Frustration among eleven commuting Pauli strings on six qubits

Each site has a spin ½ with Pauli matrices X, Y, Z, and a string is a product of these. Using the relations among its commuting terms, find the lowest eigenvalue E₀ of
  (a) H = −2Z₂Z₃ − Z₂X₄ − 2Z₃X₄ + 2Z₅X₆ − 2X₁Z₂Z₅ − X₁Z₂X₆ + X₁X₄Z₅ − 2X₁X₄X₆ − Y₁Z₂Y₅Y₆ − 2Y₁X₄X₅Z₆ − 2Z₃X₄Z₅X₆
  (b) H = −4X₂Y₃ − 4X₂Y₄ − 3Y₃Y₄ − 4Z₅Z₆ + 4Z₁X₂Z₆ − 2Z₁Y₃Z₅ − 4Z₁Y₃Z₆ − 5Z₁Y₄Z₅ + 5X₁Y₅Y₆ − 5X₁X₅X₆ − 5Y₁X₂X₅Y₆
  (c) H = −Y₂X₃ − Y₂X₄ − X₃X₄ + Z₅X₆ − X₁Y₂Z₅ − X₁X₃Z₅ − X₁X₃X₆ − Z₁Y₅Y₆ − Z₁X₅Z₆ − Y₁X₃X₅Y₆ − Y₂X₃Z₅X₆
  (d) H = −3Z₂Z₃ − 2Z₂X₄ − 3Z₃X₄ + Z₅X₆ + X₁Z₂Z₅ − 2X₁Z₂X₆ − 3X₁Z₃Z₅ − 3X₁Z₃X₆ − 3X₁X₄Z₅ − 2Z₁X₂Y₃Y₄ − 3Y₁X₄Y₅Y₆

(a) Give each string the sign that H favours: g₁ = Z₂Z₃, g₂ = Z₂X₄, g₃ = Z₃X₄, g₄ = −Z₅X₆, g₅ = X₁Z₂Z₅, g₆ = X₁Z₂X₆, g₇ = −X₁X₄Z₅, g₈ = X₁X₄X₆, g₉ = Y₁Z₂Y₅Y₆, g₁₀ = Y₁X₄X₅Z₆, g₁₁ = Z₃X₄Z₅X₆. With the projectors uₖ = (1 − gₖ)/2,
  H = −18 + 4u₁ + 2u₂ + 4u₃ + 4u₄ + 4u₅ + 2u₆ + 2u₇ + 4u₈ + 2u₉ + 4u₁₀ + 4u₁₁.

Where a product is −1, at least one factor is −1. Among the frustrated products are
  g₂g₅g₇ = (X₁X₄Z₅)(−X₁X₄Z₅) = −1, so u₂ + u₅ + u₇ ≥ 1
  g₃g₄g₁₁ = (−Z₃X₄Z₅X₆)(Z₃X₄Z₅X₆) = −1, so u₃ + u₄ + u₁₁ ≥ 1
  g₄g₅g₆ = (−X₁Z₂X₆)(X₁Z₂X₆) = −1, so u₄ + u₅ + u₆ ≥ 1
With weights 2, 2 and 2 they add up to 2u₂ + 2u₃ + 4u₄ + 4u₅ + 2u₆ + 2u₇ + 2u₁₁ ≥ 6. No coefficient exceeds H's, so E₀ ≥ −18 + 6 = −12.

The strings g₁, g₂, g₄, g₅ and g₉ are independent, so some state has g₁ = g₂ = g₅ = g₉ = 1, g₄ = −1. In it
  g₃ = g₁g₂ = 1
  g₆ = −g₄g₅ = 1
  g₇ = −g₂g₅ = −1
  g₈ = −g₂g₄g₅ = 1
  g₁₀ = −g₂g₄g₉ = 1
  g₁₁ = −g₁g₂g₄ = 1
It pays for g₄ and g₇, and has energy −18 + 4 + 2 = −12. The bounds meet, so E₀ = −12.

(b) Let g₁ = X₂Y₃, g₂ = X₂Y₄, g₃ = Y₃Y₄, g₄ = Z₅Z₆, g₅ = −Z₁X₂Z₆, g₆ = Z₁Y₃Z₅, g₇ = Z₁Y₃Z₆, g₈ = Z₁Y₄Z₅, g₉ = −X₁Y₅Y₆, g₁₀ = X₁X₅X₆, g₁₁ = Y₁X₂X₅Y₆. Then
  H = −45 + 8u₁ + 8u₂ + 6u₃ + 8u₄ + 8u₅ + 4u₆ + 8u₇ + 10u₈ + 10u₉ + 10u₁₀ + 10u₁₁.

Among the frustrated products are
  g₁g₅g₇ = (−Z₁Y₃Z₆)(Z₁Y₃Z₆) = −1, so u₁ + u₅ + u₇ ≥ 1
  g₂g₈g₉g₁₁ = (Z₁X₂Z₅)(−X₁Y₅Y₆)(Y₁X₂X₅Y₆) = (−Y₁X₂X₅Y₆)(Y₁X₂X₅Y₆) = −1, so u₂ + u₈ + u₉ + u₁₁ ≥ 1
With weights 8 and 8 they add up to 8u₁ + 8u₂ + 8u₅ + 8u₇ + 8u₈ + 8u₉ + 8u₁₁ ≥ 16, so E₀ ≥ −45 + 16 = −29.

The strings g₁, g₂, g₄, g₅ and g₉ are independent, so some state has g₁ = g₂ = −1, g₄ = g₅ = g₉ = 1. In it
  g₃ = g₁g₂ = 1
  g₆ = −g₁g₄g₅ = 1
  g₇ = −g₁g₅ = 1
  g₈ = −g₂g₄g₅ = 1
  g₁₀ = g₄g₉ = 1
  g₁₁ = g₄g₅g₉ = 1
It pays for g₁ and g₂, and has energy −45 + 8 + 8 = −29. The bounds meet, so E₀ = −29.

(c) Let g₁ = Y₂X₃, g₂ = Y₂X₄, g₃ = X₃X₄, g₄ = −Z₅X₆, g₅ = X₁Y₂Z₅, g₆ = X₁X₃Z₅, g₇ = X₁X₃X₆, g₈ = Z₁Y₅Y₆, g₉ = Z₁X₅Z₆, g₁₀ = Y₁X₃X₅Y₆, g₁₁ = Y₂X₃Z₅X₆. Then
  H = −11 + 2u₁ + 2u₂ + 2u₃ + 2u₄ + 2u₅ + 2u₆ + 2u₇ + 2u₈ + 2u₉ + 2u₁₀ + 2u₁₁.

Among the frustrated products are
  g₁g₄g₁₁ = (−Y₂X₃Z₅X₆)(Y₂X₃Z₅X₆) = −1, so u₁ + u₄ + u₁₁ ≥ 1
  g₆g₈g₁₀ = (−Y₁X₃X₅Y₆)(Y₁X₃X₅Y₆) = −1, so u₆ + u₈ + u₁₀ ≥ 1
With weights 2 and 2 they add up to 2u₁ + 2u₄ + 2u₆ + 2u₈ + 2u₁₀ + 2u₁₁ ≥ 4, so E₀ ≥ −11 + 4 = −7.

The strings g₁, g₂, g₄, g₅ and g₈ are independent, so some state has g₁ = g₂ = g₅ = g₈ = 1, g₄ = −1. In it
  g₃ = g₁g₂ = 1
  g₆ = g₁g₅ = 1
  g₇ = −g₁g₄g₅ = 1
  g₉ = −g₄g₈ = 1
  g₁₀ = −g₁g₅g₈ = −1
  g₁₁ = −g₁g₄ = 1
It pays for g₄ and g₁₀, and has energy −11 + 2 + 2 = −7. The bounds meet, so E₀ = −7.

(d) Let g₁ = Z₂Z₃, g₂ = Z₂X₄, g₃ = Z₃X₄, g₄ = −Z₅X₆, g₅ = −X₁Z₂Z₅, g₆ = X₁Z₂X₆, g₇ = X₁Z₃Z₅, g₈ = X₁Z₃X₆, g₉ = X₁X₄Z₅, g₁₀ = Z₁X₂Y₃Y₄, g₁₁ = Y₁X₄Y₅Y₆. Then
  H = −26 + 6u₁ + 4u₂ + 6u₃ + 2u₄ + 2u₅ + 4u₆ + 6u₇ + 6u₈ + 6u₉ + 4u₁₀ + 6u₁₁.

Among the frustrated products are
  g₁g₅g₇ = (−X₁Z₃Z₅)(X₁Z₃Z₅) = −1, so u₁ + u₅ + u₇ ≥ 1
  g₄g₇g₈ = (−X₁Z₃X₆)(X₁Z₃X₆) = −1, so u₄ + u₇ + u₈ ≥ 1
With weights 2 and 2 they add up to 2u₁ + 2u₄ + 2u₅ + 4u₇ + 2u₈ ≥ 4, so E₀ ≥ −26 + 4 = −22.

The strings g₁, g₂, g₄, g₅, g₁₀ and g₁₁ are independent, so some state has g₁ = g₂ = g₁₀ = g₁₁ = 1, g₄ = g₅ = −1. In it
  g₃ = g₁g₂ = 1
  g₆ = g₄g₅ = 1
  g₇ = −g₁g₅ = 1
  g₈ = g₁g₄g₅ = 1
  g₉ = −g₂g₅ = 1
It pays for g₄ and g₅, and has energy −26 + 2 + 2 = −22. The bounds meet, so E₀ = −22.